# A lower bound that keeps the on-site repulsion, by freezing one spin at a time: the out-of-plane π electrons of the cation [B+]=C=C=C=C with its B–C2–C3 angle at 120°

The cation C₄H₂B⁺ (SMILES [B+]=C=C=C=C, with its heavy atoms numbered from the left), with its B–C2–C3 angle set to 120°. Bond lengths in Å: B–C2 1.36; C2–C3 1.29; C4–C5 1.30. We keep 4 electrons in 5 atom-centred combinations of RHF/6-31G orbitals, and freeze the other 26. They are 1 = p(B), 2 = p(C2), 3 = p(C3), 4 = p(C4), 5 = p(C5). Only the Coulomb integrals (pp|qq) are kept, and the mean field of the others is included in h.

H = Σ h_pq E_pq + ½ Σ (pq|rs) (E_pq E_rs − δ_qr E_ps), where E_pq = a†_p↑ a_q↑ + a†_p↓ a_q↓. It is defined by these rounded integrals, in millihartree, with h_pq = h_qp and (pq|rs) = (qp|rs) = (rs|pq). Any others are zero.
h11 = −931, h22 = −1374, h33 = −1484, h44 = −1502, h55 = −1209, h12 = −142, h13 = 7, h14 = −2, h15 = −1, h23 = −167, h24 = 34, h25 = −6, h34 = −175, h35 = 34, h45 = −159
(11|11) = 503, (11|22) = 312, (11|33) = 211, (11|44) = 145, (11|55) = 108, (22|22) = 659, (22|33) = 348, (22|44) = 196, (22|55) = 133, (33|33) = 667, (33|44) = 351, (33|55) = 194, (44|44) = 659, (44|55) = 341, (55|55) = 629

Proved bounds are rounded outwards, gaps and percentages come from the printed bounds, and a number after “at most” is rounded up. Means, estimates and other approximate numbers below are rounded one at a time, so a list of them can miss its exact total in the last digit, and one that shows as zero may just be small.

The aim is to bound the lowest energy E of 4 electrons from below, by an argument whose matrices have only one row for each orbital. Write n1 = E_11, T12 = E_12 + E_21 and so on, and |A|² = A†A.

## A trial state

For an upper bound use a Gutzwiller state ψ. Start from the determinant with these molecular orbitals, given as unnormalized combinations of orbitals 1 to 5:
two electrons in each of (−1, −1, 8, 19, 20) and (8, 20, 14, 0, −5)
Expand it in occupations of the original orbitals, and multiply each term by g_p for every doubly occupied p, with g = (0.75, 0.7, 0.7, 0.95, 0.45).
Summing exactly over its 100 determinants gives, for the occupations and the main hops,
⟨n1⟩ ≈ 0.24, ⟨n2⟩ ≈ 1.09, ⟨n3⟩ ≈ 0.77, ⟨n4⟩ ≈ 1.10, ⟨n5⟩ ≈ 0.80, ⟨T12⟩ ≈ 1.00, ⟨T23⟩ ≈ 1.52, ⟨T34⟩ ≈ 0.79, ⟨T45⟩ ≈ 1.68
The one-electron part of H has the mean −6267.08 and the repulsion 1710.17, both rounded up, so E ≤ −4556.9.

## Dropping the fluctuations

Measure the charges from round values near their means, δn = n − (0.2, 1.1, 0.8, 1.1, 0.8), and let W = ½ Σ (pp|qq) δn_p δn_q, summed over all p and q. Then
H − W = −2767.31 − 324 n1 − 315.8 n2 − 317.6 n3 − 308.4 n4 − 322.1 n5 − 142 T12 + 7 T13 − 2 T14 − T15 − 167 T23 + 34 T24 − 6 T25 − 175 T34 + 34 T35 − 159 T45
Call the matrix of this one-electron operator F. Its eigenvalues, rounded down and checked exactly, are −573, −481.7, −348.1, −188.9 and 3.6. The Coulomb matrix (pp|qq) is positive definite, so dropping W and filling the lowest levels gives Onsager's bound, E ≥ −2767.31 − 2·573 − 2·481.7 = −4876.71.

That is about 319.8 below the upper bound, and ⟨W⟩ in ψ accounts for 260.6 of it, because hopping keeps the charges fluctuating:
⟨δn1²⟩ ≈ 0.20, ⟨δn2²⟩ ≈ 0.37, ⟨δn3²⟩ ≈ 0.37, ⟨δn4²⟩ ≈ 0.36, ⟨δn5²⟩ ≈ 0.31

## How much on-site repulsion can be kept

The next argument can handle on-site terms ½ u_p δn_p², so take as much of them out of W as leaves the rest a sum of squares. Then Σ u_p c_p² can't exceed Σ (pp|qq) c_p c_q for any charges c that add up to zero. The tightest limits from moving one charge between two orbitals, along with the tightest for each orbital, are
u1 + u2 ≤ 538, u2 + u3 ≤ 630, u3 + u4 ≤ 624, u4 + u5 ≤ 606
W is smallest on a pattern of charges near c = (1, −2, 2, −2, 1), which gives the limit u1 + 4 u2 + 4 u3 + 4 u4 + u5 ≤ 3160.
Each unit of u_p gains about ½ ⟨δn_p²⟩, and the estimates here use unrounded values. Equal values can go up to about 225, for an estimated gain of 181. By this estimate, it is better to spend where the fluctuation is largest for its coefficient in these limits. Within the limits from every possible c, we maximize a weighted sum of the √(u_p + ū), where ū is the limit for equal values. We try weighting by the fluctuations, and then by how fast each u_p raises the next argument's bound, and keep the u with the higher bound. Tuning numerically gives
u = (276, 208, 264, 140, 392), with an estimated gain of 200.
With these values, the rest of W is smallest on a pattern of charges near c = (3, −2, 0, 2, −3), which gives the limit 9 u1 + 4 u2 + 4 u4 + 9 u5 ≤ 7448.
The δn add up to zero, so eliminate δn5 from W′ = W − ½ Σ u_p δn_p² and complete the square in each of the others in turn. The weights are about 124, 20, 8.6 and 2.2, all positive, so W′ ≥ 0, and dropping it leaves a Hubbard model.

## Freezing one spin at a time

Let z_p = n_p − 1 and s_pσ = 2 a†_pσ a_pσ − 1, which is ±1. Then ½ u_p z_p² = Δ_p (1 + s_p↑ s_p↓), with Δ = u/4. Following Langer and Mattis, give half of this interaction to each spin. The up electrons then move in a potential ±Δ_p that the down electrons set:
K↑ = Σ M_pq (a†_p↑ a_q↑ − ½ δ_pq), with M_pq = f_pq + δ_pq Δ_p s_p↓,
and likewise for K↓. Off the diagonal, f = F. On it, f_pp = F_pp − u_p z̄_p − μ − v_p, where z̄ = z − δn is roughly the mean of z, and μ is a chemical potential, which is tuned, and usually puts zero between the filled and empty eigenvalues of f, or near a half-filled one. The terms v_p z_p are held back to cancel ones that the squares will produce, so v is adjusted to match those, both before and after the squares are rounded. Take
Δ = (69, 52, 66, 35, 98)
z̄ = (−0.8, 0.1, −0.2, 0.1, −0.2)
μ = −386
v = (51.8, −4.6, 15.2, −3.4, 33.3)
Then f has the diagonal (231, 54, 106, 67, 109). The constant gains tr F + Σ Δ + ½ Σ u z̄² + μ Σ z, and becomes −2767.31 − 1587.9 + 320 + 103.18 + 386 = −3546.03. So
H ≥ K↑ + K↓ − 3546.03 + 51.8 z1 − 4.6 z2 + 15.2 z3 − 3.4 z4 + 33.3 z5

For two vectors χ and φ, let C = Σ χ_p a_p↑ and B = Σ (Mφ)_p a_p↑. The s_p↓ commute with every a_q↑, so B†B + BB† is just |Mφ|², and the terms with six fermion operators cancel between these two squares:
|wC + B|² + |wC† − B†|² = w² |χ|² + |Mφ|² + w ([C†, B] + [B†, C])
If the χ and φ run over dual bases, the commutators add up to 4K↑. Since s² = 1, |Mφ|² = φ·Qφ + 2 Σ Δ_p φ_p (fφ)_p s_p↓, where Q = f² + Δ². So, dividing by 4w and adding the two spins,
K↑ + K↓ ≥ −Σ (w |χ|² + φ·Qφ/w)/2 − Σ r_p z_p, with r_p = Δ_p Σ φ_p (fφ)_p/w,
where the unlabelled sums run over the basis, and each member has its own w > 0. Call the first sum the cost. The lower triangle of Q, rounded, is
1: 78340
2: −41701, 54865
3: 26389, −33868, 75311
4: −6490, 34577, −41373, 62780
5: 1068, −11920, 36130, −34136, 47959

## Choosing the basis

The simplest choice makes χ = φ each orbital in turn, with w = √Q_pp. The cost is then about 280 + 234 + 274 + 251 + 219 = 1258, which would give about −4804 if the terms in z still cancelled. That wastes the off-diagonal part of Q. Replacing the basis vector φ⁽ᵏ⁾ by φ⁽ᵏ⁾ − x φ⁽ʲ⁾, and χ⁽ʲ⁾ by χ⁽ʲ⁾ + x χ⁽ᵏ⁾, keeps the bases dual. To second order it is best at x = Q_jk/(w_j (w_j + w_k)), where it gains Q_jk²/(2 w_j w_k (w_j + w_k)). These are the pairs with a Q_jk that is not rounded to zero, or the twelve largest if there are more, worked out from the unrounded Q.

| j, k | x | estimated gain |
| --- | --- | --- |
| 1, 2 | −0.29 | 25.8 |
| 1, 3 | 0.17 | 8.2 |
| 1, 4 | −0.04 | 0.6 |
| 1, 5 | 0.01 | 0.0 |
| 2, 3 | −0.28 | 17.5 |
| 2, 4 | 0.30 | 21.0 |
| 2, 5 | −0.11 | 3.1 |
| 3, 4 | −0.29 | 23.7 |
| 3, 5 | 0.27 | 22.0 |
| 4, 5 | −0.29 | 22.6 |

No basis can bring the cost below the trace of √Q, which is about 1119. That is reached when Σ w χχᵀ = √Q, so take the χ from completing squares in √Q, which to first order gives the x above. We choose the basis before the last adjustment of v, and so with a Q slightly different from the one shown. The dual vectors φ form a triangular matrix. Round it to one decimal, move entries below its diagonal by 0.1 where that lowers the cost, and drop those that gain almost nothing. The χ are then the exact duals of the φ, and are shown rounded. Each w is near √(φ·Qφ/|χ|²), and each cost (w |χ|² + φ·Qφ/w)/2 is rounded up.

| φ | χ | φ·Qφ | w | cost |
| --- | --- | --- | --- | --- |
| (1, 0, 0, 0, 0) | (1, −0.3, 0.16, 0.05, −0.01) | 78340 | 265 | 296 |
| (0.3, 1, 0, 0, 0) | (0, 1, −0.2, 0.44, −0.07) | 36895 | 173 | 213.8 |
| (−0.1, 0.2, 1, 0, 0) | (0, 0, 1, −0.2, 0.26) | 61132 | 235 | 260.3 |
| (−0.2, −0.4, 0.2, 1, 0) | (0, 0, 0, 1, −0.3) | 32725 | 173 | 188.9 |
| (0, −0.1, −0.2, 0.3, 1) | (0, 0, 0, 0, 1) | 26156 | 162 | 161.8 |

They give r ≈ (51.96, −4.78, 15.32, −3.15, 33.33). Since |z_p| ≤ 1, what is left of Σ (v_p − r_p) z_p is at least −0.8. Hence
E ≥ −3546.03 − 296 − 213.8 − 260.3 − 188.9 − 161.8 − 0.8 = −4667.63
which closes 65% of the gap between Onsager's bound and the upper bound.

## Where the slack is

The lower bound is at most 110.8 below the upper bound. Evaluating each nonnegative part in ψ shows where that slack lies.

| part | slack |
| --- | --- |
| W′, the repulsion that was dropped | 60.7 |
| the squares of the first row | 12.4 |
| the squares of the second row | 3.2 |
| the squares of the third row | 10.9 |
| the squares of the fourth row | 10.9 |
| the squares of the fifth row | 11.3 |
| rounding, and the leftover terms in z | 1.2 |
| rounding of the total and of the rows above | 0.2 |

## Result

So, rounding outwards, −4667.7 ≤ E ≤ −4556.9 is proved for this Hamiltonian. The window is 110.8 millihartree wide. Diagonalizing in floating point gives E ≈ −4564.8, which isn't part of the proof.